Interstitial ordering on the NbO net, with a hard core, V₂, V₃, V₄ and V₄′

The infinite NbO net consists of the integer points (x, y, z) with one or two odd coordinates, with metric R² = x² + y² + z². Each site has an occupation n = 0 or 1, and H = Σ V nᵢnⱼ, counting each pair once, with couplings labelled by symmetry class. No two particles may form a pair of class 1. The particles model guest atoms in the octahedral holes of a bcc metal, ignoring any lower symmetry of the host.

class | R² | example | pairs per site
1 | 1 | (1,0,0) to (1,1,0) | 2
2 | 2 | (1,0,0) to (0,1,0) | 4
3 | 3 | (1,1,0) to (0,0,1) | 4
4 | 4 | (0,1,0) to (2,1,0), a site at its midpoint | 2
4′ | 4 | (−1,0,0) to (1,0,0), no site at its midpoint | 1

Bound the least energy per site E₀ at each filling θ from 0 to close packing, for (V₂, V₃, V₄, V₄′) = (−8, 6, 7, 3), (4, 3, −1, −1), (8, −2, −1, 3), (3, −1, 1, 2), (5, 1, −2, 3) and (5, 1, −1, 3).

With spatial averages θ = ⟨n⟩ and P = ⟨nᵢnⱼ⟩, the energy per site is E = 4V₂P₂ + 4V₃P₃ + 2V₄P₄ + V₄′P₄′. An inequality that holds in every state of a small cluster can be averaged over all the cluster's symmetry images. That makes it a linear constraint on these moments in any configuration, periodic or not. Below, a, b, c, … are the values on a cluster's sites, in order, and brackets give the classes of their pairs. Coexisting domains of two structures attain the chord between their points (θ, E). Kanamori's method proves a chord to be E₀ by writing E minus the chord as a sum of nonnegative terms.

For (−8, 6, 7, 3), E = −32P₂ + 24P₃ + 14P₄ + 3P₄′. A search of periodic cells suggests these structures, with moments (θ, P₂, P₃, P₄, P₄′):
I: the empty lattice; (0, 0, 0, 0, 0); E = 0
II: particles only where x + y + z ≡ 0 mod 4 (12-site cell); (1/4, 1/8, 0, 0, 0); E = −4
III: particles only where x + y + z ≡ 0 mod 2 (6-site cell); (1/2, 1/2, 0, 1/2, 1/2); E = −15/2

On the right triangle a (−1,0,0), b (1,0,0), c (0,1,0) [ac, bc in class 2; ab in 4′], the integer N = a+b−c has ⟨N⟩ = θ and ⟨N²⟩ = 3θ − 4P₂ + 2P₄′, so N(N−1) ≥ 0 gives L₁ = θ − 2P₂ + P₄′ ≥ 0.
On the right triangle a (1,0,0), b (0,1,0), c (2,1,0) [ab, ac in 2; bc in 4], (b+c−a)(b+c−a−1) ≥ 0 gives L₂ = θ − 2P₂ + P₄ ≥ 0.
Chord I–II is exact, as E + 16θ = 3L₁ + 13L₂ + 24P₃ + P₄ ≥ 0.
On the tetrahedron a (−1,0,0), b (1,0,0), c (0,−1,1), d (0,1,1) [ac, ad, bc, bd in 3; cd in 4; ab in 4′], N = a+b+c+d has ⟨N⟩ = 4θ and ⟨N²⟩ = 4θ + 8P₃ + 2P₄ + 2P₄′, so (N−1)(N−2) ≥ 0 gives L₃ = 1 − 4θ + 4P₃ + P₄ + P₄′ ≥ 0.
Chord II–III is exact, as E − (−14θ − 1/2) = (5/2)L₁ + (27/2)L₂ + (1/2)L₃ + 22P₃ ≥ 0.
On (1,0,0), (1,1,0) [excluded], L₄ = ⟨(1−a)(1−b)⟩ = 1 − 2θ ≥ 0.
Also 1/2 − θ = (1/2)L₄, so III is close-packed.

So at chemical potential μ the ground state has θ = 1/4 for −16 < μ < −14. A linear program at fixed θ also bounds E₀, starting from the range that the one-site moment leaves each term alone (Fréchet's inequalities). The table gives its bound at the θ of II and III as larger clusters are admitted, and the worst gap there, relative to |E| = 15/2 of III.

θ | 1/4 | 1/2 | gap
each term alone (Fréchet) | −8 | −16 | 113%
plus L on ≤ 2 sites | −8 | −16 | 113%
plus L on ≤ 3 sites | −4 | −8 | 6.7%
plus L on ≤ 4 sites | −4 | −15/2 | 0

For (4, 3, −1, −1), E = 16P₂ + 12P₃ − 2P₄ − P₄′. The candidates are:
I: θ = 0, E = 0
IV: particles only at (1,0,0), with periods (2,0,0), (0,2,0), (0,0,2) (6-site cell); (1/6, 0, 0, 1/6, 1/6); E = −1/2
V: particles only at (0,1,0), (0,0,1), with periods (2,0,0), (0,2,0), (0,0,2) (6-site cell); (1/3, 1/6, 0, 1/3, 1/3); E = 5/3
III: θ = 1/2, E = 13/2

On (0,1,0), (2,1,0) [in class 4], L₅ = ⟨b(1−a)⟩ = θ − P₄ ≥ 0.
On (−1,0,0), (1,0,0) [in class 4′], L₆ = ⟨b(1−a)⟩ = θ − P₄′ ≥ 0.
Chord I–IV is exact, as E + 3θ = 2L₅ + L₆ + 16P₂ + 12P₃ ≥ 0.
On the octahedron a (1,0,0), b (0,1,0), c (1,1,0), d (0,0,1), e (1,0,1), f (0,1,1) [ac, ae, bc, bf, de, df excluded; ab, ad, bd, ce, cf, ef in 2; af, be, cd in 3], N = a+b+c+d+e+f has ⟨N⟩ = 6θ and ⟨N²⟩ = 6θ + 12P₂ + 6P₃, so (N−1)(N−2) ≥ 0 gives L₇ = 1 − 6θ + 6P₂ + 3P₃ ≥ 0.
Chord IV–V is exact, as E − (13θ − 8/3) = 2L₅ + L₆ + (8/3)L₇ + 4P₃ ≥ 0.
On the tetrahedron a (1,0,0), b (0,1,0), c (1,1,0), d (1,0,1) [ac, ad, bc excluded; ab, cd in 2; bd in 3], N = a+b+c+d has ⟨N⟩ = 4θ and ⟨N²⟩ = 4θ + 4P₂ + 2P₃, so (N−1)(N−2) ≥ 0 gives L₈ = 1 − 4θ + 2P₂ + P₃ ≥ 0.
Chord V–III is exact, as E − (29θ − 8) = 2L₅ + L₆ + 8L₈ + 4P₃ ≥ 0.
So θ = 1/6 for −3 < μ < 13 and θ = 1/3 for 13 < μ < 29. At θ = 1/2 the linear program's bound, with Fréchet's inequalities always kept, drops from 13/2 to 23/6 without L₈. No other single L matters there.

For (8, −2, −1, 3), E = 32P₂ − 8P₃ − 2P₄ + 3P₄′. The candidates are:
I: θ = 0, E = 0
VI: particles only where x + z ≡ 0 mod 2 (3-site cell); (1/3, 0, 1/3, 1/3, 1/3); E = −7/3
VII: particles only where 3x + 3y + 2z ≡ 0, 1, 2 mod 6 (9-site cell); (4/9, 1/3, 1/9, 1/3, 1/3); E = 91/9
III: θ = 1/2, E = 33/2

On (−1,0,0), (1,0,0), (0,1,1) [ac, bc in 3; ab in 4′], (a+b−c)(a+b−c−1) ≥ 0 gives L₉ = θ − 2P₃ + P₄′ ≥ 0.
Chord I–VI is exact, as E + 7θ = 2L₅ + L₆ + 4L₉ + 32P₂ ≥ 0.
On (1,0,0), (1,1,0), (0,0,1) [ab excluded; ac in 2; bc in 3], (a+b−c)(a+b−c−1) ≥ 0 gives L₁₀ = θ − P₂ − P₃ ≥ 0.
On a (1,0,0), b (0,1,0), c (2,1,0), d (1,2,0), e (1,0,1), f (0,1,1), g (2,1,1) [ae, bf, cg excluded; ab, ac, bd, cd, ef, eg in 2; af, ag, be, ce, df, dg in 3; ad, bc in 4; fg in 4′; bg, cf, de in a further class 5, with R² = 5], N = b+c+d+f+g−2a−2e has ⟨N⟩ = θ and ⟨N²⟩ = 13θ − 12P₂ − 12P₃ − 2P₄ + 2P₄′, so N(N−1) ≥ 0 gives L₁₁ = 6θ − 6P₂ − 6P₃ − P₄ + P₄′ ≥ 0.
On a (0,0,−1), b (0,−1,0), c (−1,0,0), d (1,0,0), e (0,1,0), f (1,1,0), g (0,0,1), k (1,0,1), l (0,1,1), add these lines, whose means follow the arrows:
  9(a + b + c) + 4(d + e + g) → 39θ
  3(ab + ac + bc) − 2(de + dg + eg) − 9(ad + ae + bd + bg + ce + cg) → −51P₂
  −7(dl + ek + fg) − 12(af + bk + cl) → −57P₃
  3(ag + be + cd) → 9P₄′
Over 144 allowed states the least sum is −3, so L₁₂ = 1 + 13θ − 17P₂ − 19P₃ + 3P₄′ ≥ 0.
Chord VI–VII is exact, as E − (112θ − 119/3) = (118/3)L₈ + 29L₁₀ + 2L₁₁ + (1/3)L₁₂ ≥ 0.
On (0,1,0), (1,1,0), (2,1,0) [ab, bc excluded; ac in 4], (a+b+c−1)(a+b+c−2) ≥ 0 gives L₁₃ = 1 − 3θ + P₄ ≥ 0.
Chord VII–III is exact, as E − (115θ − 41) = 40L₈ + 30L₁₀ + 3L₁₁ + L₁₃ ≥ 0.
So θ = 1/3 for −7 < μ < 112 and θ = 4/9 for 112 < μ < 115. At θ = 1/2 the linear program's bound drops from 33/2 to 149/42 without L₈. No other single L matters there.

For (3, −1, 1, 2), E = 12P₂ − 4P₃ + 2P₄ + 2P₄′. The candidates are:
I: θ = 0, E = 0
VIII: particles only at (1,0,0), (0,1,1), with periods (2,2,0), (2,0,2), (0,2,2) (12-site cell); (1/6, 0, 1/12, 0, 0); E = −1/3
VI: θ = 1/3, E = 0
VII: θ = 4/9, E = 44/9
III: θ = 1/2, E = 8

Chord I–VIII is exact, as E + 2θ = 2L₉ + 12P₂ + 2P₄ ≥ 0.
On (0,1,0), (2,1,0), (1,0,1) [ac, bc in 3; ab in 4], (a+b−c)(a+b−c−1) ≥ 0 gives L₁₄ = θ − 2P₃ + P₄ ≥ 0.
On the regular octahedron a (0,0,−1), b (0,−1,0), c (−1,0,0), d (1,0,0), e (0,1,0), f (0,0,1) [ab, ac, ad, ae, bc, bd, bf, ce, cf, de, df, ef in 2; af, be, cd in 4′], N = a+b+c+d+e+f has ⟨N⟩ = 6θ and ⟨N²⟩ = 6θ + 24P₂ + 6P₄′, so (N−1)(N−2) ≥ 0 gives L₁₅ = 1 − 6θ + 12P₂ + 3P₄′ ≥ 0.
Chord VIII–VI is exact, as E − (2θ − 2/3) = 2L₁₄ + (2/3)L₁₅ + 4P₂ ≥ 0.
On a (0,0,−1), b (−1,−1,0), c (0,−1,0), d (1,−1,0), e (−1,0,0), f (1,0,0), g (−1,1,0), k (0,1,0), l (1,1,0), m (0,0,1), add:
  6(a + m) − (b + c + d + e + f + g + k + l) → 4θ
  ce + cf + ek + fk − 2(ac + ae + af + ak + cm + em + fm + km) → −12P₂
  −2(ab + ad + ag + al + bm + dm + gm + lm) → −16P₃
  bd + bg + dl + gl → 4P₄
  2am → 2P₄′
Over 188 allowed states the least sum is −2, so L₁₆ = 1 + 2θ − 6P₂ − 8P₃ + 2P₄ + P₄′ ≥ 0.
Chord VI–VII is exact, as E − (44θ − 44/3) = (40/3)L₈ + (8/3)L₁₀ + (2/3)L₁₁ + (4/3)L₁₆ ≥ 0.
Chord VII–III is exact, as E − (56θ − 20) = 16L₈ + 8L₁₀ + 2L₁₁ + 4L₁₃ ≥ 0.
So θ = 1/6 for −2 < μ < 2, θ = 1/3 for 2 < μ < 44 and θ = 4/9 for 44 < μ < 56. At θ = 1/2 the linear program's bound drops from 8 to 3 without L₈. No other single L matters there.

For (5, 1, −2, 3), E = 20P₂ + 4P₃ − 4P₄ + 3P₄′. The candidates are:
I: θ = 0, E = 0
IX: particles only where 3x + 3y + 2z ≡ 0 mod 6 (9-site cell); (1/9, 0, 0, 1/9, 0); E = −4/9
X: particles only at (0,0,1), (0,1,3), with periods (0,2,0), (2,0,2), (2,0,−2) (12-site cell); (1/6, 0, 0, 1/12, 0); E = −1/3
XI: particles only where 3x + 3y + 2z ≡ 0, 2 mod 6 (9-site cell); (2/9, 0, 1/9, 2/9, 1/9); E = −1/9
VI: θ = 1/3, E = 1
III: θ = 1/2, E = 19/2

Chord I–IX is exact, as E + 4θ = 4L₅ + 20P₂ + 4P₃ + 3P₄′ ≥ 0.
On a (0,0,−1), b (0,−1,0), c (−1,0,0), d (1,0,0), e (−1,1,0), f (0,1,0), g (1,1,0), k (0,0,1), l (1,0,1), m (0,1,1), add:
  5g − (a + b + c + d + f + k + l + m) → −3θ
  ab + ac + ad + af + bc + bd + bk + cf + ck + df + dk + fk + gl + gm + lm → 15P₂
  ag + bl + cm + dm + fl + gk → 6P₃
  −6eg → −6P₄
  ak + bf + cd → 3P₄′
  al + am + bg + bm + cl − 5cg → 0, in class 5
Over 196 allowed states the least sum is −1, so L₁₇ = 1 − 3θ + 15P₂ + 6P₃ − 6P₄ + 3P₄′ ≥ 0.
Chord IX–X is exact, as E − (2θ − 2/3) = (2/3)L₁₇ + 10P₂ + P₄′ ≥ 0.
Chord X–XI is exact, as E − (4θ − 1) = (1/3)L₁₅ + (2/3)L₁₇ + 6P₂ ≥ 0.
Chord XI–VI is exact, as E − (10θ − 7/3) = 4L₅ + (4/3)L₇ + L₁₅ ≥ 0.
On a (−1,0,0), b (1,0,0), c (−1,1,0), d (1,1,0), e (0,0,1), f (0,1,1), add:
  2(e + f) + c + d → 6θ
  −(cf + df) − 2(ae + be) → −6P₂
  −(ce + de) − 2(af + bf) → −6P₃
  −2cd → −2P₄
  2ab → 2P₄′
Over 27 allowed states the least sum is 0, so L₁₈ = 3θ − 3P₂ − 3P₃ − P₄ + P₄′ ≥ 0.
Chord VI–III is exact, as E − (51θ − 16) = L₆ + 16L₈ + 4L₁₈ ≥ 0.
So θ = 1/9 for −4 < μ < 2, θ = 1/6 for 2 < μ < 4, θ = 2/9 for 4 < μ < 10 and θ = 1/3 for 10 < μ < 51. At θ = 1/2 the linear program's bound drops from 19/2 to 89/21 without L₈. No other single L matters there.

For (5, 1, −1, 3), E = 20P₂ + 4P₃ − 2P₄ + 3P₄′. The candidates are:
I: θ = 0, E = 0
IX: θ = 1/9, E = −2/9
X: θ = 1/6, E = −1/6
XI: θ = 2/9, E = 1/3
VI: θ = 1/3, E = 5/3
VII: θ = 4/9, E = 67/9
III: θ = 1/2, E = 21/2

Chord I–IX is exact, as E + 2θ = 2L₅ + 20P₂ + 4P₃ + 3P₄′ ≥ 0.
Chord IX–X is exact, as E − (θ − 1/3) = (1/3)L₁₇ + 15P₂ + 2P₃ + 2P₄′ ≥ 0.
Chord X–XI is exact, as E − (9θ − 5/3) = (2/3)L₇ + (2/3)L₁₅ + (1/3)L₁₇ + 3P₂ ≥ 0.
Chord XI–VI is exact, as E − (12θ − 7/3) = 2L₅ + (4/3)L₇ + L₁₅ ≥ 0.
Chord VI–VII is exact, as E − (52θ − 47/3) = (46/3)L₈ + (2/3)L₁₀ + (1/3)L₁₆ + (8/3)L₁₈ ≥ 0.
Chord VII–III is exact, as E − (55θ − 17) = 16L₈ + 3L₁₀ + L₁₃ + 3L₁₈ ≥ 0.
So θ = 1/9 for −2 < μ < 1, θ = 1/6 for 1 < μ < 9, θ = 2/9 for 9 < μ < 12, θ = 1/3 for 12 < μ < 52 and θ = 4/9 for 52 < μ < 55. At θ = 1/2 the linear program's bound drops from 21/2 to 110/21 without L₈. No other single L matters there.

The searches whose results were kept took 1 s.